Proving the ground-state spin of two spin-3/2 ions bridged by a radical ligand as the crystal field varies

The cluster has seven orbitals and seven electrons, with model parameters in eV:
- ions A and B: orbitals d₁, d₂ and d₃ at ε = −8.1; U = 4, J = 0.6
- ligand L: orbital π at ε = −0.5; U = 3
Each atom has Σ εᵢnᵢ + U Σ nᵢ↑nᵢ↓, plus Kanamori's (U − 5J/2)nᵢnⱼ − 2J Sᵢ·Sⱼ + J(c†ᵢ↑c†ᵢ↓cⱼ↓cⱼ↑ + h.c.) for each pair of its orbitals. The hopping −t Σσ (c†ᵢσ cⱼσ + h.c.) has t = 0.5 for A(d₁)–L(π) and B(d₁)–L(π); t = 0.3 for A(d₁)–B(d₁).

Let H(λ) be this Hamiltonian with λ eV added to the levels of A(d₁) and B(d₁). E(S) is the finite model's lowest energy with seven electrons and total spin S. Which spin is lowest at each point of 1.5 ≤ λ ≤ 3?

Lower bounds are rounded down (after a tiny safety margin that can shift even round values), intervals where the spin is proved are rounded inwards, and those that contain a crossing outwards. Percentages come from the printed intervals.

Values on a grid prove nothing in between, but each E is a minimum of functions linear in λ, and so is concave. It therefore lies above the chord through any two lower bounds, between their points, and below the straight line ⟨H(λ)⟩ of any one trial state, whose slope is that state's occupation of the raised orbitals. The lower bounds below come from verified Cholesky factorizations (the numbers of multiplets are 784 for S = 1/2, 392 for S = 3/2 and 48 for S = 5/2; 1.9 s in all), and the lines from the lowest state at each point, rounded upwards.

λ | E(1/2) ≥ | line above E(1/2) | E(3/2) ≥ | line above E(3/2) | E(5/2) ≥ | line above E(5/2) | other spins ≥
1.5 | −33.1429 | −36.1627 + 2.0133λ | −33.1711 | −36.2011 + 2.0201λ | −33.1947 | −36.2367 + 2.0281λ | −32.9001
2 | −32.1393 | −36.1424 + 2.0017λ | −32.1647 | −36.1768 + 2.0062λ | −32.1848 | −36.2083 + 2.0118λ | −31.9001
2.2 | −31.7394 | −36.1332 + 1.9973λ | −31.7640 | −36.166 + 2.001λ | −31.7830 | −36.1958 + 2.0059λ | −31.5001
2.25 | −31.6820 | −34.1333 + 1.0896λ | −31.6699 | −34.0961 + 1.0784λ | −31.6828 | −36.1925 + 2.0044λ | −31.4001
2.3 | −31.6277 | −34.1228 + 1.0849λ | −31.6161 | −34.0864 + 1.0742λ | −31.5826 | −36.1892 + 2.003λ | −31.3001
2.4 | −31.5196 | −34.1022 + 1.0762λ | −31.5091 | −34.0676 + 1.0661λ | −31.3825 | −36.1824 + 2.0001λ | −31.1001
2.425 | −31.4927 | −34.0971 + 1.0741λ | −31.4892 | −31.8766 + 0.1598λ | −31.3325 | −36.1806 + 1.9993λ | −31.0501
2.44 | −31.4766 | −34.0941 + 1.0728λ | −31.4868 | −31.8723 + 0.1581λ | −31.3025 | −36.1795 + 1.9989λ | −31.0201
2.5 | −31.4569 | −31.8019 + 0.1381λ | −31.4775 | −31.8556 + 0.1513λ | −31.1918 | −33.8543 + 1.0651λ | −30.9001
3 | −31.3985 | −31.6946 + 0.0988λ | −31.4137 | −31.7361 + 0.1076λ | −30.6646 | −33.801 + 1.0455λ | −29.9001

The lines above E(3/2) from λ = 2.5 and 3 meet at λ ≈ 2.7346, at a height of −31.4419. The nearest rival chord, under E(1/2), is at −31.4295 there and clears both ends too, so S = 3/2 on that whole interval. Between λ = 2.3 and 2.25, the chord under E(5/2) minus the line −34.1228 + 1.0849λ above E(1/2) goes from 0.04493 to −0.001025, which gives S = 1/2 from 2.3 down to 2.25112. Between λ = 2.44 and 2.425, the chord under E(1/2) minus the line −31.8723 + 0.1581λ above E(3/2) goes from 0.009936 to −0.0037925, which gives S = 3/2 from 2.44 down to 2.430. The points were chosen one at a time, each near the middle of a long stretch that was still open. Using every interval's chords and the lines from its two ends, they decide this much:

point added | proved | share of the range left open
1.5 and 3 | S = 5/2 on (1.5, 1.52); S = 3/2 on (2.99, 3) | 98%
2 | S = 5/2 on (1.5, 2.01); S = 3/2 on (2.98, 3) | 65%
2.5 | S = 5/2 on (1.5, 2.03); S = 3/2 on (2.49, 3) | 31%
2.2 | S = 5/2 on (1.5, 2.21); S = 3/2 on (2.48, 3) | 18%
2.4 | S = 5/2 on (1.5, 2.22); S = 1/2 on (2.35, 2.41); S = 3/2 on (2.46, 3) | 12%
2.3 | S = 5/2 on (1.5, 2.235); S = 1/2 on (2.271, 2.413); S = 3/2 on (2.458, 3) | 5.4%
2.44 | S = 5/2 on (1.5, 2.235); S = 1/2 on (2.271, 2.419); S = 3/2 on (2.43, 3) | 3.1%
2.25 | S = 5/2 on (1.5, 2.2506); S = 1/2 on (2.2512, 2.4199); S = 3/2 on (2.4292, 3) | 0.66%
2.425 | S = 5/2 on (1.5, 2.25065); S = 1/2 on (2.25112, 2.42868); S = 3/2 on (2.42896, 3) | 0.050%

The sextet and the doublet cross somewhere in 2.25065 ≤ λ ≤ 2.25112. At λ = 2.25 their lines' slopes are 2.0044 and 1.0896, so raising λ favours the doublet. The doublet and the quartet cross somewhere in 2.42868 ≤ λ ≤ 2.42896. At λ = 2.425 their lines' slopes are 1.0741 and 0.1598, so raising λ favours the quartet.